Ten quantum particles joined as a tree with five leaves: bounds from springs

Ten distinguishable particles of mass 1 move in the one-dimensional continuum at zero total momentum. They are bonded along 1–2, 1–3, 2–8, 3–4, 3–5, 3–6, 3–7, 8–9, 9–10, and H = Σpᵢ²/2mᵢ + Σ_bonds v(r), with ħ = 1. Bound the ground-state energy E for v = ln r and v = r^(3/2).

Bounds are rounded outwards (lower ones down, upper ones up), and the constants in their formulas in the safe direction. Percentages come from the printed numbers.

If the kinetic energy is at least Σap², with each p conjugate to its bond, then E is at least the sum of the lowest levels e(a) of ap² + v. The naive split divides each particle's 1/2m equally among its bonds. Any springs kr²/2 on the bonds give a split that wastes nothing: if their ground state has ⟨r²⟩ = (1/2)D on a bond, then a = kD²/2 and p = Σₗ⟨rₗ·r⟩pₗ/⟨r²⟩ (optimized Hall–Post). In the tables D, a and e are rounded down in turn, and sums count each bond of a row. For k = 1 the normal modes' z = ω² solve (z − 1)³(z⁶ − 15z⁵ + 82z⁴ − 204z³ + 231z² − 101z + 10) = 0, and are 0.137, 0.711, 1, 1, 1, 1.68, 2.77, 3.65, 6.06, so Σω = ΣD ≈ 11.5.
bonds | naive a | D | a
1–2 | 1/4 + 1/4 = 1/2 | 1.270016 | 0.806470
1–3 | 1/4 + 1/10 = 7/20 | 1.192710 | 0.711278
2–8 | 1/4 + 1/4 = 1/2 | 1.280505 | 0.819846
3–4, 3–5, 3–6, 3–7 | 1/10 + 1/2 = 3/5 | 1.287348 | 0.828632
8–9 | 1/4 + 1/4 = 1/2 | 1.293078 | 0.836025
9–10 | 1/4 + 1/2 = 3/4 | 1.358060 | 0.922163

For v = ln r, scaling gives e(a) ≥ −0.529838 + (ln a)/2. The best springs obey k ∝ 1/D, solved by iteration (0.1 s) and rounded.
bond | naive e | e at k = 1 | tuned k | D | a | e
1–2 | −0.8765 | −0.6374 | 0.9 | 1.33457 | 0.80148 | −0.6405
1–3 | −1.0548 | −0.7002 | 1 | 1.20519 | 0.72624 | −0.6898
2–8 | −0.8765 | −0.6292 | 0.89 | 1.35739 | 0.81991 | −0.6292
3–4 (×4) | −0.7853 | −0.6239 | 0.88 | 1.37033 | 0.82623 | −0.6253
8–9 | −0.8765 | −0.6194 | 0.87 | 1.38812 | 0.83819 | −0.6181
9–10 | −0.6737 | −0.5704 | 0.79 | 1.52422 | 0.91768 | −0.5728
Summing over bonds gives E ≥ −7.4992 (naive), −5.6522 (k = 1) and −5.6516 (tuned k). Parabolas α + 2.75 kr²/2 that touch v lie above it, so envelope theory gives Σα + (1/2)Σω ≤ −8.4980 + 5.4249 × √2.75, and E ≤ 0.4982. A Gaussian with variances sD has ⟨H⟩ ≤ 1.3563/s + 4.5 ln s − 4.3213, so E ≤ −5.2182 at s = 0.301. Write it as exp(−ρ²/4s). Any function of this hyperradius ρ sees at most −0.60280∇² + 9 ln ρ − 13.690 in 9 dimensions, the operator that reproduces those terms, so E ≤ −5.2980. On a tree, a product of two-body ground states has no cross terms, so E ≤ 9 e(1) ≤ −4.7685, as e(1) ≤ −0.529837.
Thus −5.6516 ≤ E ≤ −5.2980. Relative to ⟨T⟩ = 4.5, the three splits fall short by 49%, 7.9% and 7.9%, and the envelope misses by 129%. Tuning the springs closes under 1% of the gap left at k = 1.

For v = r^(3/2), scaling gives e(a) ≥ 1.00118 a^(3/7). The best springs obey k ∝ 1/D^(1/4), solved by iteration (0.1 s) and rounded.
bond | naive e | e at k = 1 | tuned k | D | a | e
1–2 | 0.7438 | 0.913016 | 0.98 | 1.282027 | 0.805360 | 0.912477
1–3 | 0.6384 | 0.865168 | 1 | 1.194866 | 0.713852 | 0.866508
2–8 | 0.7438 | 0.919475 | 0.98 | 1.293447 | 0.819772 | 0.919440
3–4 (×4) | 0.8043 | 0.923685 | 0.98 | 1.300131 | 0.828266 | 0.923511
8–9 | 0.7438 | 0.927208 | 0.98 | 1.306784 | 0.836765 | 0.927560
9–10 | 0.8850 | 0.967007 | 0.96 | 1.385375 | 0.921246 | 0.966595
Summing over bonds gives E ≥ 6.9720 (naive), 8.286614 (k = 1) and 8.286624 (tuned k). Parabolas α + 1.84 kr²/2 that touch v lie above it, so envelope theory gives Σα + (1/2)Σω ≤ 1.2959 + 5.7130 × √1.84, and E ≤ 9.0454. A Gaussian with variances sD has ⟨H⟩ ≤ 1.42825/s + 9.40021 s^(3/4), so E ≤ 8.2987 at s = 0.402. Functions of its hyperradius see at most −0.634778∇² + 1.84639 ρ^(3/2) in 9 dimensions, so E ≤ 8.2958. On a tree, a product of two-body ground states has no cross terms, so E ≤ 9 e(1) ≤ 9.0108, as e(1) ≤ 1.00119.
Thus 8.286624 ≤ E ≤ 8.2958. Relative to the best upper bound, the three splits fall short by 16%, 0.11% and 0.11%, and the envelope misses by 9.0%. Tuning the springs closes under 1% of the gap left at k = 1.